Quantum Max Cut on a graph with 11 vertices and 15 edges

On 11 qubits, hᵢⱼ = (1 − SWAPᵢⱼ)/2 projects on a singlet. Bound the top eigenvalue λ of Σ hᵢⱼ over the 15 edges 1–2, 1–11, 2–3, 2–10, 3–4, 4–5, 4–7, 5–6, 6–7, 6–8, 7–8, 8–9, 9–10, 9–11, 10–11.

Bounds are rounded outwards (lower ones down, upper ones up). Percentages come from the printed bounds, and the share of λ that the matching achieves is rounded down.

Any state's score bounds λ from below. A maximum cut, {1,3,5,7,9,10} | {2,4,6,8,11}, misses 6–8, 9–10, and scores 13/2 as a product state. Singlets on the matching 2–10, 3–4, 5–6, 7–8, 9–11 leave 1/4 on the other edges, and score 5 + 10/4 = 7.5.

From above, a star of d edges has Σh ≤ (d+1)/2, so the positive parts of 2⟨h⟩ − 1 form a fractional matching. Its dual, yᵢ + yⱼ ≥ 1 with y = 1/2 on every vertex, gives λ ≤ (15 + 5.5)/2 = 10.25.

Squares of Hermitian operators are nonnegative, and expand by h² = h and {hᵢⱼ, hᵢₖ} = (hᵢⱼ + hᵢₖ − hⱼₖ)/2. Images are under (1 5)(2 4)(6 11)(7 10)(8 9).
  (4 − 2h₁,₂ − 3h₁,₁₁)² = 16 − 9h₁,₂ − 12h₁,₁₁ − 3h₂,₁₁, weight 12, 2 images
  (9 − 3h₁,₂ − 5(h₂,₃ + h₂,₁₀))² = 81 − 30h₁,₂ − 45(h₂,₃ + h₂,₁₀) − 7.5(h₁,₃ + h₁,₁₀) − 12.5h₃,₁₀, weight 7, 2 images
  (7 − 2h₆,₈ − 4h₇,₈ − 5h₈,₉)² = 49 − 15h₆,₈ − 26h₇,₈ − 30h₈,₉ − 4h₆,₇ − 5h₆,₉ − 10h₇,₉, weight 5, 2 images
  (4 − 3h₁,₁₁ − h₉,₁₁ − 2h₁₀,₁₁)² = 16 − 10.5h₁,₁₁ − 4.5h₉,₁₁ − 8h₁₀,₁₁ − 1.5h₁,₉ − 3h₁,₁₀ − h₉,₁₀, weight 16, 2 images
  (3 − 2(h₆,₇ + h₆,₈ + h₇,₈))² = 9 − 6(h₆,₇ + h₆,₈ + h₇,₈), weight 28, 2 images
The weighted sum is ≥ 0, with constant 2×12×16 + 2×7×81 + 2×5×49 + 2×16×16 + 2×28×9 = 3024. Dropping non-edges, each coefficient of −h should reach 315:
  1–2, 4–5: 12×9 + 7×30 = 318
  1–11, 5–6: 12×12 + 16×10.5 = 312, short by 3 each
  2–3, 3–4: 7×45 = 315
  2–10, 4–7: 7×45 = 315
  6–7, 10–11: 5×4 + 16×8 + 28×6 = 316
  6–8, 9–11: 5×15 + 16×4.5 + 28×6 = 315
  7–8, 9–10: 5×26 + 16×1 + 28×6 = 314, short by 1 each
  8–9: 2×5×30 = 300, short by 15
Since h ≤ 1, λ ≤ (3024 + 23)/315 < 9.6731.

Diagonalization certifies 8.98498 ≤ λ ≤ 8.98499. Measured from the lower end, the stars are 14% off and these squares 7.7%. At level k of a hierarchy, a semidefinite program finds the best sum of squares of degree-k polynomials in Paulis or swaps:
  Pauli level 1 (30 moments): λ ≤ 12.5532, 40% off
  swap level 1 (540 moments, 0.2 s): λ ≤ 9.1655, 2.0% off
  Pauli level 2 (540 moments, 0.4 s): λ ≤ 9.0358, 0.57% off
  swap level 1 plus products of two edges (1731 moments, 3 s): λ ≤ 8.98572, 0.0082% off

Uncertified ⟨h⟩ at swap level 1 (in brackets, the top eigenstate), for one edge of each symmetry class: 0.60 (0.63) on 1–2, 0.82 (0.78) on 1–11, 0.66 (0.60) on 2–3, 0.67 (0.69) on 2–10, 0.57 (0.67) on 6–7, 0.36 (0.33) on 6–8, 0.47 (0.32) on 7–8, 0.85 (0.94) on 8–9. The relaxation puts 17.596 on the 55 pairs within {1…11}, where a total spin ≥ 1/2 allows (11 − 1)(11 + 3)/8 = 17.5. That constraint alone gives 9.1564, closing 5% of the gap.

Total spin 11/2 scores 0. For each lower total spin S, the top eigenvalue, and its bound from swap level 1 with ⟨hS²⟩ = S(S+1)⟨h⟩ imposed:
  S = 9/2, irrep [10,1], dimension 11 − 1 = 10: 2.519; bound 2.692
  S = 7/2, irrep [9,2], dimension 55 − 11 = 44: 4.913; bound 5.218
  S = 5/2, irrep [8,3], dimension 165 − 55 = 110: 6.813; bound 7.164
  S = 3/2, irrep [7,4], dimension 330 − 165 = 165: 8.153; bound 8.481
  S = 1/2, irrep [6,5], dimension 462 − 330 = 132: 8.985; bound 9.152
Only S = 1/2 has a bound reaching λ.

By the printed squares alone, the matching achieves 7.5/9.6731 ≥ 77.5% of λ.